Testing the correlations of five spins 3/2

Let Cᵢⱼ = 4⟨Sᵢ·Sⱼ⟩, with ħ = 1. Does any state have these values?
  (a) C₁₂ = −1.7, C₁₃ = −13.1, C₁₄ = −5.7, C₁₅ = 0.2, C₂₃ = −6.3, C₂₄ = −5.7, C₂₅ = −7.3, C₃₄ = −0.3, C₃₅ = −4.7, C₄₅ = −7.2
  (b) C₁₂ = 2.1, C₁₃ = 3.6, C₁₄ = −13.6, C₁₅ = −7.1, C₂₃ = −6.4, C₂₄ = −8.6, C₂₅ = −5.1, C₃₄ = −6.1, C₃₅ = −7.1, C₄₅ = 4.6
  (c) C₁₂ = −12.5, C₁₃ = −3.3, C₁₄ = −1.5, C₁₅ = −0.7, C₂₃ = 0.5, C₂₄ = −5.5, C₂₅ = −1.5, C₃₄ = −7.3, C₃₅ = 2, C₄₅ = −8.8
  (d) C₁₂ = −4.1, C₁₃ = −4.9, C₁₄ = −3.3, C₁₅ = −0.2, C₂₃ = −7.9, C₂₄ = −2.3, C₂₅ = −1.2, C₃₄ = −5.2, C₃₅ = −5.3, C₄₅ = −8.4

(a) Each lies in a pair's range, [−15, 9]. The total spin S of a group fixes Σ Sᵢ·Sⱼ over its pairs at [S(S+1) − Σ s(s+1)]/2, and two groups with largest spins a ≥ b have a scalar product of at least −b(a + 1). So sums of C have floors, which the tables test on each group of sites.

For three sites, the sum over all pairs is at least 4·(3/4 − 3·(15/4))/2, at S = 1/2. The sum from each site in turn to the rest, such as C₁₂ + C₁₃, is at least 4·(−3/2)·4.
sites | all pairs ≥ −21 | each site with the rest ≥ −24
1 2 3 | −21.1 | −14.8, −8, −19.4
1 2 4 | −13.1 | −7.4, −7.4, −11.4
1 2 5 | −8.8 | −1.5, −9, −7.1
1 3 4 | −19.1 | −18.8, −13.4, −6
1 3 5 | −17.6 | −12.9, −17.8, −4.5
1 4 5 | −12.7 | −5.5, −12.9, −7
2 3 4 | −12.3 | −12, −6.6, −6
2 3 5 | −18.3 | −13.6, −11, −12
2 4 5 | −20.2 | −13, −12.9, −14.5
3 4 5 | −12.2 | −5, −7.5, −11.9

So no state has them: C₁₂ + C₁₃ + C₂₃ = −1.7 − 13.1 − 6.3 = −21.1 is 0.48% beyond its floor.

(b) Each lies in a pair's range, [−15, 9].

sites | all pairs ≥ −21 | each site with the rest ≥ −24
1 2 3 | −0.7 | 5.7, −4.3, −2.8
1 2 4 | −20.1 | −11.5, −6.5, −22.2
1 2 5 | −10.1 | −5, −3, −12.2
1 3 4 | −16.1 | −10, −2.5, −19.7
1 3 5 | −10.6 | −3.5, −3.5, −14.2
1 4 5 | −16.1 | −20.7, −9, −2.5
2 3 4 | −21.1 | −15, −12.5, −14.7
2 3 5 | −18.6 | −11.5, −13.5, −12.2
2 4 5 | −9.1 | −13.7, −4, −0.5
3 4 5 | −8.6 | −13.2, −1.5, −2.5

So no state has them: C₂₃ + C₂₄ + C₃₄ = −6.4 − 8.6 − 6.1 = −21.1 is 0.48% beyond its floor.

(c) Each lies in a pair's range, [−15, 9].

sites | all pairs ≥ −21 | each site with the rest ≥ −24
1 2 3 | −15.3 | −15.8, −12, −2.8
1 2 4 | −19.5 | −14, −18, −7
1 2 5 | −14.7 | −13.2, −14, −2.2
1 3 4 | −12.1 | −4.8, −10.6, −8.8
1 3 5 | −2 | −4, −1.3, 1.3
1 4 5 | −11 | −2.2, −10.3, −9.5
2 3 4 | −12.3 | −5, −6.8, −12.8
2 3 5 | 1 | −1, 2.5, 0.5
2 4 5 | −15.8 | −7, −14.3, −10.3
3 4 5 | −14.1 | −5.3, −16.1, −6.8

For four sites, the sum over all pairs is at least 4·(0 − 4·(15/4))/2, at S = 0. The sum from each site in turn to the rest, such as C₁₂ + C₁₃ + C₁₄, is at least 4·(−3/2)·(11/2). The three ways of splitting them into two pairs give sums such as C₁₃ + C₁₄ + C₂₃ + C₂₄, of at least 4·(−3)·4.
sites | all pairs ≥ −30 | each site with the rest ≥ −33 | two against two ≥ −48
1 2 3 4 | −29.6 | −17.3, −17.5, −10.1, −14.3 | −9.8, −20.8, −28.6
1 2 3 5 | −15.5 | −16.5, −13.5, −0.8, −0.2 | −5, −10.7, −15.3
1 2 4 5 | −30.5 | −14.7, −19.5, −15.8, −11 | −9.2, −27.5, −24.3
1 3 4 5 | −19.6 | −5.5, −8.6, −17.6, −7.5 | −7.5, −20.1, −11.6
2 3 4 5 | −20.6 | −6.5, −4.8, −21.6, −8.3 | −12.3, −17.1, −11.8

So no state has them: C₁₂ + C₁₄ + C₁₅ + C₂₄ + C₂₅ + C₄₅ = −12.5 − 1.5 − 0.7 − 5.5 − 1.5 − 8.8 = −30.5 is 1.7% beyond its floor.

(d) Each lies in a pair's range, [−15, 9].

sites | all pairs ≥ −21 | each site with the rest ≥ −24
1 2 3 | −16.9 | −9, −12, −12.8
1 2 4 | −9.7 | −7.4, −6.4, −5.6
1 2 5 | −5.5 | −4.3, −5.3, −1.4
1 3 4 | −13.4 | −8.2, −10.1, −8.5
1 3 5 | −10.4 | −5.1, −10.2, −5.5
1 4 5 | −11.9 | −3.5, −11.7, −8.6
2 3 4 | −15.4 | −10.2, −13.1, −7.5
2 3 5 | −14.4 | −9.1, −13.2, −6.5
2 4 5 | −11.9 | −3.5, −10.7, −9.6
3 4 5 | −18.9 | −10.5, −13.6, −13.7

sites | all pairs ≥ −30 | each site with the rest ≥ −33 | two against two ≥ −48
1 2 3 4 | −27.7 | −12.3, −14.3, −18, −10.8 | −18.4, −20.5, −16.5
1 2 3 5 | −23.6 | −9.2, −13.2, −18.1, −6.7 | −14.2, −17.5, −15.5
1 2 4 5 | −19.5 | −7.6, −7.6, −14, −9.8 | −7, −15, −17
1 3 4 5 | −27.3 | −8.4, −15.4, −16.9, −13.9 | −14, −18.7, −21.9
2 3 4 5 | −30.3 | −11.4, −18.4, −15.9, −14.9 | −14, −22.7, −23.9

So no state has them: C₂₃ + C₂₄ + C₂₅ + C₃₄ + C₃₅ + C₄₅ = −7.9 − 2.3 − 1.2 − 5.2 − 5.3 − 8.4 = −30.3 is 1.0% beyond its floor.